A rank-one comparison for the transverse-field Ising model on a graph of six sites and eight bonds

Each site has a spin ½ with Pauli matrices X, Y, Z, and a string is a product of these. Enclose the lowest eigenvalue E₀ of
  (a) H = −Z₁Z₂ − Z₁Z₃ + 2Z₂Z₃ + 2Z₂Z₄ + Z₃Z₅ + 2Z₄Z₅ + 2Z₄Z₆ + Z₅Z₆ − 3X₁ − 2X₂ − 2X₃ − 3X₄ − 2X₅ − 2X₆
  (b) H = Z₁Z₂ + Z₁Z₃ + Z₂Z₃ + Z₂Z₄ + Z₃Z₅ + Z₄Z₅ + Z₄Z₆ + Z₅Z₆ − 6X₁ − 5X₂ − 5X₃ − 5X₄ − 5X₅ − 6X₆

Bounds, including intermediate ones, are rounded outwards (lower ones down, upper ones up). Percentages come from the rounded numbers as printed.

(a) Write H = T + V, with T the field. Flipping all spins changes neither. In the Z basis and in binary order from all up, with the first spin kept up, V = 8, 2, 0, −2, −4, −2, −4, 2, 4, −2, 0, −2, −8, −6, −4, 2, 2, −4, −6, −8, −2, 0, −2, 4, 6, 0, 2, 0, 2, 4, 6, 12. Adding the two minima gives E₀ ≥ −14 − 8 = −22.

By Perron–Frobenius the ground state is even under that flip, and an even excitation of T's ground state φ reverses at least two X's. In the even sector, T's lowest level is −14 and its next is Δ = 2(2 + 2) = 8 higher, so there T ≥ −6 − 8|φ⟩⟨φ|. With D = V + 10.43, this gives H + 16.43 ≥ D − Δ|φ⟩⟨φ|. As D is positive, the right side is nonnegative just when ⟨φ|D⁻¹|φ⟩ ≤ 1/Δ, and φ weights all configurations equally. Counting equal values of V together, 32⟨φ|D⁻¹|φ⟩ is
  2/2.43 + 2/4.43 + 4/6.43 + 6/8.43 + 5/10.43 + 6/12.43 + 3/14.43 + 2/16.43 + 1/18.43 + 1/22.43 ≤ 3.9990 ≤ 32/8,
which proves E₀ ≥ −16.43.

For an upper bound, start from the state with X₁ = X₂ = X₃ = X₄ = X₅ = X₆ = 1. With c = cos θ and s = sin θ, U = exp(iθG/2) has U†PU = cP + i·sPG if P anticommutes with G. Apply U in turn for
  G = Z₂Y₃, c₁ = 15/17, s₁ = −8/17
  G = Z₂Y₄, c₂ = 12/13, s₂ = −5/13
  G = Z₄Y₅, c₃ = 12/13, s₃ = −5/13
  G = Z₄Y₆, c₄ = 12/13, s₄ = −5/13
Only products of the fixed strings have nonzero means in the starting state, so ⟨Z₁Z₂⟩ = ⟨Z₁Z₃⟩ = 0, ⟨Z₂Z₃⟩ = s₁ = −8/17, ⟨Z₂Z₄⟩ = s₂ = −5/13, ⟨Z₃Z₅⟩ = s₁s₂s₃ = −200/2873, ⟨Z₄Z₅⟩ = s₃ = −5/13, ⟨Z₄Z₆⟩ = s₄ = −5/13, ⟨Z₅Z₆⟩ = s₃s₄ = 25/169, ⟨X₁⟩ = 1, ⟨X₂⟩ = c₁c₂ = 180/221, ⟨X₃⟩ = c₁ = 15/17, ⟨X₄⟩ = c₂c₃c₄ = 1728/2197, ⟨X₅⟩ = c₃ = 12/13, ⟨X₆⟩ = c₄ = 12/13. This gives ⟨H⟩ = 2·(−8/17) + 2·(−5/13) − 200/2873 + 2·(−5/13) + 2·(−5/13) + 25/169 − 3 − 2·(180/221) − 2·(15/17) − 3·(1728/2197) − 2·(12/13) − 2·(12/13) ≤ −15.6161.

Hence −16.43 ≤ E₀ ≤ −15.6161, a gap of 50% of the trial energy's depth below the lowest level of the field alone (at −14). Numerically (uncertified) E₀ ≈ −15.9985, so the lower bound has 53% of the slack.

(b) Now V = 8, 4, 2, 2, 2, 2, 0, 4, 2, −2, 0, 0, −4, −4, −2, 2, 2, −2, −4, −4, 0, 0, −2, 2, 0, −4, −2, −2, −2, −2, 0, 4. Adding the two minima gives E₀ ≥ −32 − 4 = −36.

In the even sector, T's lowest level is −32 and its next is Δ = 2(5 + 5) = 20 higher, so there T ≥ −12 − 20|φ⟩⟨φ|. With D = V + 20.38, this gives H + 32.38 ≥ D − Δ|φ⟩⟨φ|. Then 32⟨φ|D⁻¹|φ⟩ is
  5/16.38 + 8/18.38 + 7/20.38 + 8/22.38 + 3/24.38 + 1/28.38 ≤ 1.5998 ≤ 32/20,
which proves E₀ ≥ −32.38.

For an upper bound, take these blocks side by side (unnormalized, with Z = 1 on ↑):
  4|↑↑↑⟩ + 5|↑↑↓⟩ + 5|↑↓↑⟩ + 5|↑↓↓⟩ + 5|↓↑↑⟩ + 5|↓↑↓⟩ + 5|↓↓↑⟩ + 4|↓↓↓⟩ on sites 1, 2 and 3, with ⟨X₁⟩ = ⟨X₂⟩ = ⟨X₃⟩ = 90/91, ⟨Z₂⟩ = ⟨Z₃⟩ = 0, ⟨Z₁Z₂⟩ = ⟨Z₁Z₃⟩ = ⟨Z₂Z₃⟩ = −9/91
  4|↑↑↑⟩ + 5|↑↑↓⟩ + 5|↑↓↑⟩ + 5|↑↓↓⟩ + 5|↓↑↑⟩ + 5|↓↑↓⟩ + 5|↓↓↑⟩ + 4|↓↓↓⟩ on sites 4, 5 and 6, with ⟨X₄⟩ = ⟨X₅⟩ = ⟨X₆⟩ = 90/91, ⟨Z₄⟩ = ⟨Z₅⟩ = 0, ⟨Z₄Z₅⟩ = ⟨Z₄Z₆⟩ = ⟨Z₅Z₆⟩ = −9/91
A term's mean is the product of its parts' means in the blocks. This gives ⟨H⟩ = −9/91 − 9/91 − 9/91 − 9/91 − 9/91 − 9/91 − 6·(90/91) − 5·(90/91) − 5·(90/91) − 5·(90/91) − 5·(90/91) − 6·(90/91) = −2934/91 ≤ −32.2417.

Hence −32.38 ≤ E₀ ≤ −32.2417, a gap of 57% of the trial energy's depth below the lowest level of the field alone (at −32). Numerically E₀ ≈ −32.3593, so the upper bound has 85% of the slack.